Moment hierarchy for the spin-1/2 Heisenberg model on the staggered dimer square lattice, J = (1, −0.8, 0.2)

Spins 1/2 sit on the infinite staggered dimer square lattice. Its 2D cell has two sites (A1, A2), and A2(−1,1) is A2 shifted by (−1,1) cells. Each cell's four bonds form three symmetry classes:
class 1, J₁ = 1: A1–A2 (making dimers)
class 2, J₂ = −0.8: A1–A2(−1,1) (making dimers)
class 3, J₃ = 0.2: A1–A2(−1,0), A1–A2(0,1) (making chains)
H = Σ J Sᵢ·Sⱼ counts each bond once, with ħ = 1. Bound the ground-state energy per site, e.

Bounds and proved ranges are rounded outwards (lower ends down, upper ends up), and a tiny safety margin can shift even round values. Gaps and percentages come from the printed numbers.

Let c₁, c₂, c₃ be the means of ⟨S·S⟩ over each class. Then e = 0.5 c₁ − 0.4 c₂ + 0.2 c₃. Adding angular momenta shows c₁ ≥ −3/4 on a bond, −c₂ ≥ −1/4 on a bond and c₁ + c₃ ≥ −1 on a two-arm star (A1, A2, A2(−1,0)). Multiplying by 0.3, 0.4 and 0.2 and summing gives e ≥ −0.5250.

Any state bounds e from above. These repeat a unit along the given cell vectors, perhaps with commuting or disjoint gates on top, so that interval arithmetic can evaluate them on the infinite lattice.
optimized unit | repeated by | e ≤
eight unentangled spins | (2,−2) (1,1) | −0.2304
eight spins with 16 commuting gates exp(−iθSᶻSᶻ), one a bond, in local axes | (2,−2) (1,1) | −0.375 + 10⁻⁶
one 16-site cluster | (3,−2) (1,2) | −0.3918
one 16-site cluster joined by three 4-site gates | (3,−2) (1,2) | −0.3952

The matrix ⟨P†Q⟩ over any list of operators is positive semidefinite in every state. A ground state averaged over symmetries keeps its energy, so entries can be equated under translations and 4 point operations, and many vanish or coincide by spin symmetries and time reversal. Optimizing over the remaining entries, or moments, is a semidefinite program, whose dual certificate is verified in interval arithmetic. The list is centred on A1, with 1 included, and reach is the sum of an operator's sites' distances from the centre, in bonds. For example, with A1, A2, A2(−1,1) as sites 0 to 2, the matrix's real part, summed over components, includes
P \ Q | S₀ | S₁ | S₂ | iS₀×S₁ | iS₀×S₂
S₀ | 3/4 | c₁ | c₂ | −c₁ | −c₂
S₁ | c₁ | 3/4 | ⟨S₁·S₂⟩ | c₁ | 0
S₂ | c₂ | ⟨S₁·S₂⟩ | 3/4 | 0 | c₂
iS₀×S₁ | −c₁ | c₁ | 0 | 3/8 − (1/2)c₁ | (1/2)⟨S₁·S₂⟩
iS₀×S₂ | −c₂ | 0 | c₂ | (1/2)⟨S₁·S₂⟩ | 3/8 − (1/2)c₂

rung | operators added (how many) | moments | e ≥ | relative gap to −0.3952 | uncertified c₁, c₂, c₃ | seconds
1 | Sᵢ to reach 1 (5) | 6 | −0.6917 | 75% | −0.74, 0.73, −0.16 | <0.1
2 | Sᵢ to reach 5 (61) | 90 | −0.6917 | 75% | −0.74, 0.73, −0.16 | <0.1
3 | Sᵢ·Sⱼ on bonds to reach 7 (64) | 234 | −0.4502 | 14% | −0.69, 0.20, −0.12 | 0.1
4 | Sᵢ×Sⱼ on bonds to reach 5 (36) | 383 | −0.4058 | 2.7% | −0.69, 0.12, −0.04 | 0.3
5 | rank-2 SᵢSⱼ on bonds to reach 5 (36) | 383 | −0.4058 | 2.7% | −0.69, 0.12, −0.04 | 0.3
6 | products of spins two steps apart to reach 2 (42) | 775 | −0.4045 | 2.4% | −0.70, 0.12, −0.04 | 0.8
7 | three-spin products to reach 3 (72) | 1309 | −0.4033 | 2.0% | −0.70, 0.12, −0.03 | 2
8 | Sᵢ to reach 7 (113); Sᵢ·Sⱼ on bonds to reach 11 (144); Sᵢ×Sⱼ on bonds to reach 13 (196); rank-2 SᵢSⱼ on bonds to reach 11 (144); products of spins two steps apart to reach 6 (282); three-spin products to reach 5 (136) | 6928 | −0.4026 | 1.9% | −0.70, 0.11, −0.03 | 150
Rank 2 is the symmetric traceless part of the tensor product, and pairs two steps apart get all three products. Three-spin products live on connected triples, as Sᵢ(Sⱼ·Sₖ) and Sᵢ·(Sⱼ×Sₖ). The levels of a bond require −c₂ ≥ −0.25, but rungs 1 and 2 have −0.73 and −0.73. Rung 3 has −0.20.

Starting from rung 7's −0.4033, each group of operators is either dropped or extended by one shell, and the extensions' gains were used to choose rung 8:
operators | e ≥ if dropped | next reach (how many) | moments | e ≥ if extended
Sᵢ | −0.4052 | 6 (85) | 1595 | −0.4033
Sᵢ·Sⱼ on bonds | −0.4034 | 9 (100) | 1487 | −0.4033
Sᵢ×Sⱼ on bonds | −0.4052 | 7 (64) | 1591 | −0.4030
rank-2 SᵢSⱼ on bonds | −0.4033 | 7 (64) | 1591 | −0.4033
products of spins two steps apart | −0.4036 | 4 (138) | 1913 | −0.4033
three-spin products | −0.4045 | 4 (88) | 1537 | −0.4033
Of the extensions that were run, that of Sᵢ×Sⱼ on bonds gains most, 0.0003 or 3.7% of that rung's gap. Adding Sᵢ·Sⱼ on bonds gained 0.2415 at first, but only 0.0001 of that is lost by dropping them now.

Rung 8 raises the −0.5250 worked out above to −0.4026, with a separate certificate that isn't printed. So −0.4026 ≤ e ≤ −0.3952, which is 0.1648 to 0.1722 below the unentangled state's −0.2304. Diagonalizing 20 sites with periods (3,2) (2,−2) gives an uncertified −0.4171, which the lower bound rules out for the infinite lattice. Minimizing and maximizing a mean under rung 7 and e ≤ −0.3952 bounds it too.
symmetry-averaged mean | rung 8, uncertified | best trial state | proved range
c₁ | −0.704 | −0.718 | −0.740 to −0.635
c₂ | 0.113 | 0.080 | 0.051 to 0.173
c₃ | −0.026 | −0.020 | −0.088 to 0.019
S·S on A1–A1(1,0) (2 steps) | 0.023 | not run | −0.024 to 0.068
S·S on A1–A1(1,1) (2 steps) | 0.005 | not run | −0.099 to 0.102
S·S on A1–A2(1,0) (3 steps) | −0.021 | not run | −0.083 to 0.047
S·S on A1–A2(−2,0) (3 steps) | 0.001 | not run | not run
S·S on A1–A1(2,0) (4 steps) | −0.001 | not run | not run

At other values of J₂, rung 7 and a state with commuting gates, its repeating unit and angles chosen afresh for each row, give these bounds, beside the rung's uncertified means:
J₂ | e ≥ | e ≤ | relative gap | c₁ | c₂ | c₃ | S·S on A1–A1(1,0)
−1.4 | −0.4469 | −0.3909 | 14% | −0.64 | 0.17 | −0.03 | 0.02
−1.2 | −0.4307 | −0.3800 | 13% | −0.66 | 0.15 | −0.03 | 0.02
−1 | −0.4160 | −0.3750 | 11% | −0.68 | 0.14 | −0.03 | 0.02
−0.6 | −0.3929 | −0.3749 | 4.8% | −0.72 | 0.09 | −0.03 | 0.03
−0.4 | −0.3851 | −0.3749 | 2.7% | −0.73 | 0.06 | −0.03 | 0.03
0 | −0.3791 | −0.3749 | 1.1% | −0.74 | −0.01 | −0.04 | 0.04